Bottom of the lowest band, from local energies, in an orthorhombic lattice with space group Pmn2₁

A particle in the infinite continuum has H = −∇² + V, where

V = −2.5 C₁ + 3 C₂ + 2 C₃ + 2.5 C₄
C₁ = cos y
C₂ = cos x sin y
C₃ = cos x cos z
C₄ = sin y sin z

The coordinates are the phases bᵢ·r of the cell's reciprocal basis, so ∇² = ∂x² + 1.5∂y² + 2∂z², with energies in units of ħ²b₁²/2m. Reciprocal vectors G = (h, j, l) have integer entries, and |G|² = h² + 1.5j² + 2l². Bound the least energy E₀, which is measured from V's mean.

Bounds and percentage ranges are rounded outwards (lower limits down, upper ones up). Percentages come from the printed numbers.

Term by term V ≥ −(2.5×1 + 3×1 + 2×1 + 2.5×1) = −10, and subdividing the cell proves V ≥ v = −6.81. To improve on E₀ ≥ −6.81, write H = (∇ + ∇S)†·(∇ + ∇S) + ε, with S real and periodic. Here ε = V + ∇²S − |∇S|² is the local energy of exp(−S). The first term is nonnegative and annihilates exp(−S), so min ε ≤ E₀ ≤ max ε (Barta).

Build S from C₁, C₂, C₃ and C₄. Each symmetrized wave C below has −∇²C = tC, so its coefficient in ∇Cᵢ·∇Cⱼ is that in CᵢCⱼ times (tᵢ + tⱼ − t)/2.

wave | t | size at most
C₁ | 1.5 | 1
C₂ | 2.5 | 1
C₃ | 3 | 1
C₄ | 3.5 | 1
C₅ = cos x sin z | 3 | 1
C₆ = sin y cos z | 3.5 | 1
C₇ = cos 2x | 4 | 1
C₈ = cos x cos y cos z | 4.5 | 1
C₉ = cos 2y | 6 | 1
C₁₀ = cos x sin 2y | 7 | 1
C₁₁ = cos 2x sin y cos z | 7.5 | 1
C₁₂ = sin 2y sin z | 8 | 1
C₁₃ = cos 2z | 8 | 1
C₁₄ = cos x cos 2y sin z | 9 | 1
C₁₅ = cos 2x cos 2y | 10 | 1
C₁₆ = cos x sin y sin 2z | 10.5 | 1
C₁₇ = cos 2x cos 2z | 12 | 1
C₁₈ = cos 2y cos 2z | 14 | 1

C₁² = 1/2 + (1/2) C₉, so |∇C₁|² = 3/4 − (3/4) C₉
C₁C₂ = (1/2) C₁₀, so ∇C₁·∇C₂ = −(3/4) C₁₀
C₁C₃ = C₈, so ∇C₁·∇C₃ = 0
C₁C₄ = (1/2) C₁₂, so ∇C₁·∇C₄ = −(3/4) C₁₂
C₂² = 1/4 + (1/4) C₇ − (1/4) C₉ − (1/4) C₁₅, so |∇C₂|² = 5/8 + (1/8) C₇ + (1/8) C₉ + (5/8) C₁₅
C₂C₃ = (1/2) C₆ + (1/2) C₁₁, so ∇C₂·∇C₃ = (1/2) C₆ − (1/2) C₁₁
C₂C₄ = (1/2) C₅ − (1/2) C₁₄, so ∇C₂·∇C₄ = (3/4) C₅ + (3/4) C₁₄
C₃² = 1/4 + (1/4) C₇ + (1/4) C₁₃ + (1/4) C₁₇, so |∇C₃|² = 3/4 + (1/4) C₇ − (1/4) C₁₃ − (3/4) C₁₇
C₃C₄ = (1/2) C₁₆, so ∇C₃·∇C₄ = −C₁₆
C₄² = 1/4 − (1/4) C₉ − (1/4) C₁₃ + (1/4) C₁₈, so |∇C₄|² = 7/8 − (1/8) C₉ + (1/8) C₁₃ − (7/8) C₁₈

For S = s₁C₁ + s₂C₂ + s₃C₃ + s₄C₄, ε has mean −0.75 s₁² − 0.625 s₂² − 0.75 s₃² − 0.875 s₄², and its terms include C₁ times −2.5 − 1.5 s₁, C₂ times 3 − 2.5 s₂, C₃ times 2 − 3 s₃ and C₄ times 2.5 − 3.5 s₄.

The coefficients −5/3, 1.2, 2/3 and 5/7 would make ∇²S cancel V. Tuned for a term-by-term estimate, S = −0.18 C₁ + 0.46 C₃ + 0.65 C₄ gives
ε = −0.5526875 − 2.23 C₁ + 3 C₂ + 0.62 C₃ + 0.225 C₄ − 0.0529 C₇ + 0.0771125 C₉ − 0.1755 C₁₂ + 0.0000875 C₁₃ + 0.598 C₁₆ + 0.1587 C₁₇ + 0.3696875 C₁₈.
The waves add up to at most 7.507 in size, so E₀ ≥ −8.06, which is no better than v.

Tuned for the true minimum, S = −0.63 C₁ + 0.54 C₂ + 0.39 C₃ + 0.45 C₄ gives
ε = −0.7711875 − 1.555 C₁ + 1.65 C₂ + 0.83 C₃ + 0.925 C₄ − 0.3645 C₅ − 0.2106 C₆ − 0.074475 C₇ + 0.2865375 C₉ − 0.5103 C₁₀ + 0.2106 C₁₁ − 0.42525 C₁₂ + 0.0127125 C₁₃ − 0.3645 C₁₄ − 0.18225 C₁₅ + 0.351 C₁₆ + 0.114075 C₁₇ + 0.1771875 C₁₈.
At (0, 3π/2, π), ε ≈ −3.48, and subdivision proves −3.55 ≤ ε ≤ 3.4 everywhere.

Since min ε is concave in S, it can be maximized numerically, and then proved by subdivision. The listed waves join S in order of their terms' sizes in the last ε above. The shortfall is measured from the upper end of −2.468 ≤ E₀ ≤ −2.467, which Ritz's method and a Schur complement give in 577 fully symmetric functions (the ground state is positive, so it has that symmetry).

waves in S | rounded coefficients of C₁, C₂, C₃, C₄ | E₀ ≥ | relative shortfall | time
C₁, C₂, C₃ and C₄ | −0.63, 0.54, 0.39, 0.45 | −3.54 | 43% | 58 ms
+ C₁₀, C₁₂ | −0.81, 0.69, 0.39, 0.46 | −3.40 | 38% | 0.1 s
+ C₅, C₁₄, C₁₆ | −0.58, 0.67, 0.45, 0.39 | −3.16 | 28% | 0.2 s
+ C₆, C₉, C₁₁, C₁₅, C₁₈ | −0.81, 0.81, 0.49, 0.47 | −2.85 | 16% | 0.98 s
+ C₇, C₈, C₁₃, C₁₇ | −0.80, 0.81, 0.52, 0.48 | −2.75 | 11% | 4.3 s
+ 18 more from the previous row's ε | −0.86, 0.89, 0.55, 0.53 | −2.67 | 8.2% | 1.1 s

Add one wave to C₁, C₂, C₃ and C₄ and optimize again, for six of the 14 others. C₅ with a rounded coefficient of −0.17 gives E₀ ≥ −3.19 (removing 33% of the shortfall), C₁₀ with −0.062 gives −3.40 (13%), C₁₂ with −0.053 gives −3.44 (9.3%) and C₁₄ with −0.038 gives −3.48 (5.6%). C₉ and C₁₆ each remove little or nothing.

Second-order perturbation theory gives −2.5²×(1/2)/1.5 − 3²×(1/4)/2.5 − 2²×(1/4)/3 − 2.5²×(1/4)/3.5 ≈ −3.763, which is provably too low, by 52% to 53% of |E₀|.